Relaxation rate of a kinetically constrained three-state chain

In equilibrium the sites of an infinite chain independently hold 0, 1 or 2, with probabilities 1/3, 1/3 and 1/3. Site i is redrawn at rate 1 in the surroundings 0·1, 0·2, 1·0, 1·1, 2·1, 2·2 and at rate 2 in the surroundings 0·0, 2·0 (the dot is site i), and is frozen otherwise. Bound the generator's gap Δ.

All bounds are rounded outwards (lower ones down, upper ones up). The percentage width comes from the printed bounds, as does the percentage after “at least”, which is rounded down.

Minus the generator is H = Σhᵢ, where hᵢ = g(1 − average over site i), and the rate g depends on the context, which is written with a dot for that site. A site with 1 on its right is always mobile, so that string can spread to free any site, and only constants are invariant.

On 2 free sites (in parentheses) between fixed ones, the slowest blocks of H are
0(00,01,02,10,11,12,20,21,22)2 (and 1 more with this spectrum): [[6,−1,−1,−2,0,0,−2,0,0], [−1,4,−1,0,−1,0,0,−1,0], [−1,−1,4,0,0,−1,0,0,−1], [−2,0,0,4,0,0,−2,0,0], [0,−1,0,0,2,0,0,−1,0], [0,0,−1,0,0,2,0,0,−1], [−2,0,0,−2,0,0,6,−1,−1], [0,−1,0,0,−1,0,−1,4,−1], [0,0,−1,0,0,−1,−1,−1,4]]/3, characteristic polynomial x(x − 2)(3x² − 6x + 2)(3x² − 12x + 10)(9x³ − 36x² + 40x − 12), eigenvalues 0, (3 − √3)/3, 0.489, 1.16, (6 − √6)/3, …
1(00,01,02,10,11,12,20,21,22)1: [[4,−1,−1,−1,0,0,−1,0,0], [−1,4,−1,0,−1,0,0,−1,0], [−1,−1,2,0,0,0,0,0,0], [−1,0,0,4,−1,−1,−1,0,0], [0,−1,0,−1,4,−1,0,−1,0], [0,0,0,−1,−1,2,0,0,0], [−1,0,0,−1,0,0,4,−1,−1], [0,−1,0,0,−1,0,−1,4,−1], [0,0,0,0,0,0,−1,−1,2]]/3, characteristic polynomial x(x − 1)²(x − 2)²(3x² − 6x + 2)², eigenvalues 0, (3 − √3)/3 (×2), 1 (×2), (3 + √3)/3 (×2), 2 (×2)

A short certificate, checked exactly, is M = 0.5{h₁,h₂} + 0.5{h₂,h₃} + {h₁,h₃} + ΣᵢΣ_P aᵢ(P) g(P) Pᵢ ≥ 0, where h = Σg(P) P, with one projector P for each context:
context | g | a₁, a₂, a₃ | g − Σa
0·0 | 2 | 0.7, 0.45, 0.54 | 0.31
0·1 | 1 | 0.28, 0.22, 0.19 | 0.31
0·2 | 1 | −0.23, 0.5, 0.42 | 0.31
1·0 | 1 | 0.4, 0.55, −0.26 | 0.31
1·1 | 1 | 0.3, 0.53, −0.14 | 0.31
2·0 | 2 | 0.5, 0.52, 0.67 | 0.31
2·1 | 1 | 0.26, 0.13, 0.3 | 0.31
2·2 | 1 | −0.19, 0.55, 0.33 | 0.31
The anticommutators have total weight 1 at each distance up to 2, as in H², and farther terms commute and have products ≥ 0. So the translates of M add up to at most H² − 0.31H, and Δ ≥ 0.31.

Upper bounds. A test function Σₓe^(ikx)uₓ gives Δ ≤ f/S, its Dirichlet form over its variance, per site. Below, [w] is 1 where the string w occurs and 0 elsewhere. For u = [12] at k = π, f sums probability × rate × |change|² over one direction of each move that contributes: 0(1→0)2 1/27 × 1/3 × 1; 0(2→1)2 1/27 × 1/3 × 1; 1(2→0)0 1/27 × 1/3 × 1; 1(2→0)1 1/27 × 1/3 × 1; 1(2→1)0 1/27 × 1/3 × 1; 1(2→1)1 1/27 × 1/3 × 1; 2(1→0)2 1/27 × 1/3 × 1; 2(2→1)2 1/27 × 1/3 × 1. S is the Fourier sum of the covariances at all distances. The best few distinct bounds from each length of string, with k the best multiple of π/2 or π/3 for each u:
u | mean | covariance at distance 0, 1, … | k | S | f | Δ ≤
[0] | 1/3 | 2/9 | 0 | 2/9 | 20/81 | 10/9
[11] | 1/9 | 8/81, 2/81 | 0 | 4/27 | 14/81 | 7/6
[12] | 1/9 | 8/81, −1/81 | π | 10/81 | 8/81 | 4/5
[112] | 1/27 | 26/729, −1/729, −1/729 | π | 26/729 | 28/729 | 14/13
[122] | 1/27 | 26/729, −1/729, −1/729 | π | 26/729 | 34/729 | 17/13
Optimizing u on 1, 2, 3, 4, 5 sites (2, 6, 18, 54, 162 parameters, 0.1 s) gives Δ ≤ 10/9, 0.739, 0.587, 0.5689, 0.5679 at k = 0, π, π, π, π.

Lower bounds. Let εₘ be the least nonzero level of m consecutive terms with the worst fixed boundary. Terms more than 1 apart commute, so their products are ≥ 0, and ‖h‖ ≤ 2. Squaring the block and adding its translates, as Knabe did, then gives Δ ≥ (mεₘ − 2)/(m − 1), which no length below makes positive. More flexibly, a semidefinite program makes Σᵢⱼhᵢhⱼ/(m − |i − j|) − γΣhᵢ/m + Y⊗1 − 1⊗Y ≥ 0 on the block, where Y acts on the excited states of m − 1 terms, within each class of strings that they connect. Over all translates Y cancels and only distant products are missing, so H² ≥ γH and Δ ≥ γ.
m | largest matrix | εₘ ≥ | that boundary | unknowns in Y | γ | seconds
2 | 9 | 0.4226 | 0…2 | 24 | 0.140 | 0.03
3 | 27 | 0.2260 | 1…2 | 316 | 0.496 | 0.09
4 | 81 | 0.2764 | 1…2 | 3159 | 0.5660 | 7
5 | 243 | 0.2846 | 1…2 | – | not run | 0.2

What mattered at m = 3. Each version of that inequality is limited by a worst block state (uncertified), whose products at distance 0, 1, … add up to about the best γ, in units of its energy. With Y = 0 it has 25.6, 48.8, 25.6% of its energy on successive terms, whereas Y forces equal shares.
version | % of its energy in the leading contexts | products by distance | γ
Y = 0 | 2·2: 26, 1·1: 26, 1·0: 21, 0·2: 21, the rest: 6 | 1.030, −1.202, ≈0 | none
no products beyond distance 1 | 1·1: 21, 1·0: 20, 2·2: 17, 0·2: 17, the rest: 25 | 1.073, −0.783 | 0.289
full | 1·1: 19, 1·0: 18, 0·2: 18, 2·2: 16, the rest: 29 | 1.077, −0.694, 0.114 | 0.496

So 0.5660 ≤ Δ ≤ 0.5679, a width of 0.33% of the upper bound. The level ε₅ ≤ 0.2847, with 1, 4, 25, 48, 22% of its energy on successive terms, lies at least 49% below Δ: the ends put it inside the bulk gap.